From DQ towards DQG, one inequality at a time: HON⁻ with N–O–H at 150°, (9e, 7o)

The model geometry is Cs, with these bond lengths in Å: N–O 1.41; O–H 0.99. Angle: H–O–N 108°. From there the angle N–O–H is set to 150°. H is the Coulomb Hamiltonian of 9 electrons in the 7 natural orbitals of a ²A″ CASSCF/cc-pVDZ solution, with 4 inner orbitals (4 a′) kept full. This finite model is defined by its integrals in double precision, and its lower bounds say nothing about the continuum.

Orbitals (Cs labels; main atomic weights):
1 (a′): on N; N 2p 61%, N 2s 31%
2 (a″): O 2pπ
3 (a′): σ(O–H); O 2p 62%, H 1s 26%
4 (a′): σ(N–O); O 2p 53%, N 2p 32%
5 (a″): N 2pπ
6 (a′): σ*(N–O, O–H); N 2p 38%, H 1s 24%, O 2s 16%, non-valence 10%
7 (a′): σ*(N–O, O–H); O 2p 37%, H 1s 33%

The determinant Φ with occupations |2222100⟩ and unpaired spins up lies at −129.6592 hartree. E is H's lowest doublet eigenvalue, in millihartree (mEh) from there, and −E will be called the correlation energy. Starting from the DQ lower bound, how much does each short violated inequality of type G buy?

Energy bounds are rounded outwards (lower ones down, upper ones up). The gaps and percentages that follow come from the printed numbers.

⟨H⟩ is linear in the one- and two-electron density matrices (the moments), so its minimum under conditions that every state obeys is a lower bound, here certified in interval arithmetic. The minimizing moments are called the optimum. With annihilators a, occupations n = a†a and their total N, ⟨B†B⟩ ≥ 0 for any linear combination B of monomials aa (D), a†a† (Q) or a†a (G). With S_z = S = 1/2, the sum rules are ⟨X(N↑ − 5)⟩ = ⟨X(N↓ − 4)⟩ = ⟨XS₊⟩ = 0 for X = 1 or a†a.

Full CI (240 ²A″ functions) gives a state Ψ with the leading weights |2222100⟩ 0.964, |2202120⟩ 0.0054, |2211111⟩ 0.0050, |2220120⟩ 0.0038, |2220102⟩ 0.0034, |2202111⟩ 0.0033 and occupations 1.995, 1.993, 1.972, 1.968, 1.006, 0.038, 0.028. Ψ proves E ≤ −67.73 and is numerically exact, so a lower bound's gap to that is its own slack. DQ gives E ≥ −351.2, a gap of 419% of the correlation energy, and DQG gives E ≥ −72.81 (7.5%, in 0.7 s). Each step below finds a few monomials that expose a violation in the last optimum, imposes the condition on all their combinations (a small block of its matrix), and minimizes again. Progress is given as a share of the way from DQ to DQG. Moments are uncertified, and those of the DQ optimum include the occupations 1.731, 1.737, 1.891, 1.753, 1.064, 0.449, 0.375.

Step 1. The optimum violates G on orbitals 6, 7 [σ*(N–O, O–H)]. Take B₁ = a†₇↑a₇↓ and B₂ = a†₆↑a₆↓.
rounded mean of | Ψ | DQ
B₁†B₁ = (1−n₇↑)n₇↓ = n₇↓ − n₇↑n₇↓ | 0.007 | 0.032
B₂†B₂ = (1−n₆↑)n₆↓ = n₆↓ − n₆↑n₆↓ | 0.008 | −0.015
B₁†B₂ = a†₇↓a₇↑a†₆↑a₆↓ = a†₆↑a†₇↓a₇↑a₆↓ | −0.004 | 0.066
The last column's −0.015 for B₂ is already impossible, and the cross term makes it worse. For B = B₁ − B₂, ⟨B†B⟩ = 0.032 − 0.015 − 2×0.066 = −0.115, against 0.023 in Ψ. Then E ≥ −349.3, up by 1.9, and 0.7% of the way.

Step 2. The optimum violates G on orbitals 4 [σ(N–O)] and 6, 7 [σ*(N–O, O–H)]. Take B₁ = a†₇↑a₆↑, B₂ = a†₄↑a₆↑ and B₃ = a†₆↓a₇↓.
rounded mean of | Ψ | after step 1
B₁†B₁ = n₆↑(1−n₇↑) = n₆↑ − n₆↑n₇↑ | 0.018 | 0.135
B₂†B₂ = (1−n₄↑)n₆↑ = n₆↑ − n₄↑n₆↑ | 0.009 | 0.107
B₃†B₃ = (1−n₆↓)n₇↓ = n₇↓ − n₆↓n₇↓ | 0.012 | 0.008
B₁†B₂ = −n₆↑a†₄↑a₇↑ | 0.000 | −0.088
B₁†B₃ = a†₆↑a₇↑a†₆↓a₇↓ = a†₆↑a†₆↓a₇↓a₇↑ | 0.006 | −0.058
B₂†B₃ = a†₆↑a₄↑a†₆↓a₇↓ = a†₆↑a†₆↓a₇↓a₄↑ | 0.000 | −0.056
For B = B₁ + B₂ + B₃, the last column gives ⟨B†B⟩ = 0.135 + 0.107 + 0.008 − 2×0.088 − 2×0.058 − 2×0.056 = −0.154, against 0.051 in Ψ. Then E ≥ −346.7, up by 2.6, and 1.6% of the way.

Step 3. The optimum violates G on orbitals 6, 7 [σ*(N–O, O–H)]. Take B₁ = a†₇↑a₇↓ and B₂ = a†₇↑a₆↓.
rounded mean of | Ψ | after step 2
B₁†B₁ = (1−n₇↑)n₇↓ = n₇↓ − n₇↑n₇↓ | 0.007 | 0.057
B₂†B₂ = n₆↓(1−n₇↑) = n₆↓ − n₆↓n₇↑ | 0.013 | 0.038
B₁†B₂ = (1 − n₇↑)a†₇↓a₆↓ | 0.001 | −0.069
In the last column the cross term's size exceeds the Cauchy–Schwarz limit √(0.057×0.038) = 0.047. For B = B₁ + B₂, ⟨B†B⟩ = 0.057 + 0.038 − 2×0.069 = −0.043, against 0.022 in Ψ. Then E ≥ −346.4, up by 0.3, and 1.7% of the way.

Step 4. The optimum violates G on orbitals 5 [N 2pπ] and 7 [σ*(N–O, O–H)]. For B = a†₅↓a₇↑, B†B = (1−n₅↓)n₇↑ = n₇↑ − n₅↓n₇↑ has the mean 0.012 in Ψ, but −0.023 in that optimum. Then E ≥ −346.2, up by 0.2, and 1.8% of the way.

Step 5. The optimum violates G on orbitals 6, 7 [σ*(N–O, O–H)]. Take B₁ = a†₆↑a₇↓ and B₂ = a†₆↑a₆↓.
rounded mean of | Ψ | after step 4
B₁†B₁ = (1−n₆↑)n₇↓ = n₇↓ − n₆↑n₇↓ | 0.008 | 0.045
B₂†B₂ = (1−n₆↑)n₆↓ = n₆↓ − n₆↑n₆↓ | 0.008 | 0.025
B₁†B₂ = (1 − n₆↑)a†₇↓a₆↓ | 0.000 | −0.054
In the last column the cross term's size exceeds the Cauchy–Schwarz limit √(0.045×0.025) = 0.034. For B = B₁ + B₂, ⟨B†B⟩ = 0.045 + 0.025 − 2×0.054 = −0.038, against 0.016 in Ψ. Then E ≥ −345.9, up by 0.3, and 1.9% of the way.

Step 6. The optimum violates G on orbitals 1 [on N], 2 [O 2pπ], 5 [N 2pπ] and 6 [σ*(N–O, O–H)]. Take B₁ = a†₁↓a₅↓, B₂ = a†₅↑a₆↑ and B₃ = a†₁↓a₂↓.
rounded mean of | Ψ | after step 5
B₁†B₁ = (1−n₁↓)n₅↓ = n₅↓ − n₁↓n₅↓ | 0.001 | 0.182
B₂†B₂ = (1−n₅↑)n₆↑ = n₆↑ − n₅↑n₆↑ | 0.000 | 0.167
B₃†B₃ = (1−n₁↓)n₂↓ = n₂↓ − n₁↓n₂↓ | 0.002 | 0.050
B₁†B₂ = a†₅↓a₁↓a†₅↑a₆↑ = −a†₅↑a†₅↓a₆↑a₁↓ | 0.000 | 0.073
B₁†B₃ = (1 − n₁↓)a†₅↓a₂↓ | 0.000 | 0.047
B₂†B₃ = a†₆↑a₅↑a†₁↓a₂↓ = a†₁↓a†₆↑a₅↑a₂↓ | 0.000 | −0.099
For B = B₁ − B₂ − 2B₃, the last column gives ⟨B†B⟩ = 0.182 + 0.167 + 4×0.050 − 2×0.073 − 4×0.047 − 4×0.099 = −0.181, against 0.009 in Ψ. Then E ≥ −345.7, up by 0.2, and 2.0% of the way.

Step 7. The optimum violates G on orbitals 3 [σ(O–H)] and 6, 7 [σ*(N–O, O–H)]. Take B₁ = a†₆↑a₇↑, B₂ = a†₆↓a₇↓ and B₃ = a†₃↓a₇↓.
rounded mean of | Ψ | after step 6
B₁†B₁ = (1−n₆↑)n₇↑ = n₇↑ − n₆↑n₇↑ | 0.013 | 0.076
B₂†B₂ = (1−n₆↓)n₇↓ = n₇↓ − n₆↓n₇↓ | 0.012 | 0.043
B₃†B₃ = (1−n₃↓)n₇↓ = n₇↓ − n₃↓n₇↓ | 0.005 | 0.037
B₁†B₂ = a†₇↑a₆↑a†₆↓a₇↓ = −a†₆↓a†₇↑a₇↓a₆↑ | 0.004 | −0.042
B₁†B₃ = a†₇↑a₆↑a†₃↓a₇↓ = −a†₃↓a†₇↑a₇↓a₆↑ | 0.000 | −0.034
B₂†B₃ = −n₇↓a†₃↓a₆↓ | 0.000 | −0.050
For B = B₁ + B₂ + B₃, the last column gives ⟨B†B⟩ = 0.076 + 0.043 + 0.037 − 2×0.042 − 2×0.034 − 2×0.050 = −0.096, against 0.038 in Ψ. Then E ≥ −344.8, up by 0.9, and 2.3% of the way.

Step 8. The optimum violates G on orbitals 4 [σ(N–O)], 5 [N 2pπ] and 7 [σ*(N–O, O–H)]. Take B₁ = a†₅↓a₄↑ and B₂ = a†₅↓a₇↑.
rounded mean of | Ψ | after step 7
B₁†B₁ = n₄↑(1−n₅↓) = n₄↑ − n₄↑n₅↓ | 0.979 | 0.691
B₂†B₂ = (1−n₅↓)n₇↑ = n₇↑ − n₅↓n₇↑ | 0.012 | 0.000
B₁†B₂ = (1 − n₅↓)a†₄↑a₇↑ | 0.004 | 0.108
In the last column B₂ has a mean square of about zero, which by Cauchy–Schwarz leaves no room for such a cross term. For B = B₁ − 4B₂, ⟨B†B⟩ = 0.691 + 16×0.000 − 8×0.108 = −0.173, against 1.139 in Ψ. Then E ≥ −344.6, up by 0.2, and 2.4% of the way.

Step 9. The optimum violates G on orbitals 4 [σ(N–O)] and 6, 7 [σ*(N–O, O–H)]. Take B₁ = a†₄↑a₇↓, B₂ = a†₇↑a₇↓ and B₃ = a†₆↑a₆↓.
rounded mean of | Ψ | after step 8
B₁†B₁ = (1−n₄↑)n₇↓ = n₇↓ − n₄↑n₇↓ | 0.006 | 0.108
B₂†B₂ = (1−n₇↑)n₇↓ = n₇↓ − n₇↑n₇↓ | 0.007 | 0.052
B₃†B₃ = (1−n₆↑)n₆↓ = n₆↓ − n₆↑n₆↓ | 0.008 | 0.025
B₁†B₂ = −n₇↓a†₇↑a₄↑ | 0.000 | −0.036
B₁†B₃ = a†₇↓a₄↑a†₆↑a₆↓ = −a†₆↑a†₇↓a₆↓a₄↑ | 0.000 | 0.051
B₂†B₃ = a†₇↓a₇↑a†₆↑a₆↓ = a†₆↑a†₇↓a₇↑a₆↓ | −0.004 | 0.034
For B = B₁ + B₂ − B₃, the last column gives ⟨B†B⟩ = 0.108 + 0.052 + 0.025 − 2×0.036 − 2×0.051 − 2×0.034 = −0.057, against 0.029 in Ψ. Then E ≥ −343.9, up by 0.7, and 2.6% of the way.

Step 10. The optimum violates G on orbitals 1 [on N] and 6, 7 [σ*(N–O, O–H)]. Take B₁ = a†₁↓a₆↑ and B₂ = a†₁↓a₇↑.
rounded mean of | Ψ | after step 9
B₁†B₁ = (1−n₁↓)n₆↑ = n₆↑ − n₁↓n₆↑ | 0.001 | 0.061
B₂†B₂ = (1−n₁↓)n₇↑ = n₇↑ − n₁↓n₇↑ | 0.001 | 0.056
B₁†B₂ = (1 − n₁↓)a†₆↑a₇↑ | 0.001 | 0.082
In the last column the cross term's size exceeds the Cauchy–Schwarz limit √(0.061×0.056) = 0.058. For B = B₁ − B₂, ⟨B†B⟩ = 0.061 + 0.056 − 2×0.082 = −0.047, against 0.000 in Ψ. Then E ≥ −343.6, up by 0.3, and 2.7% of the way.

Some later steps, taken in the same way:
step | type | the block's lowest eigenvalue | E ≥ | of the way | gap over −E
15 | G | −0.013 | −341.8 | 3.4% | 405%
20 | G | −0.022 | −340.5 | 3.8% | 403%
30 | G | −0.013 | −338.1 | 4.7% | 399%
40 | G | −0.0072 | −336.6 | 5.2% | 397%

At step 10, withdrawing the block of step 1, 2, 3, 4, 5, 6, 7, 8, 9 or 10 would cost under 0.1, 0.9, 0.7, under 0.1, 0.2, 0.1, 0.7, 0.2, 0.9 or 0.3 mEh. After step 40, the whole matrix still has an eigenvalue of −0.73 in G.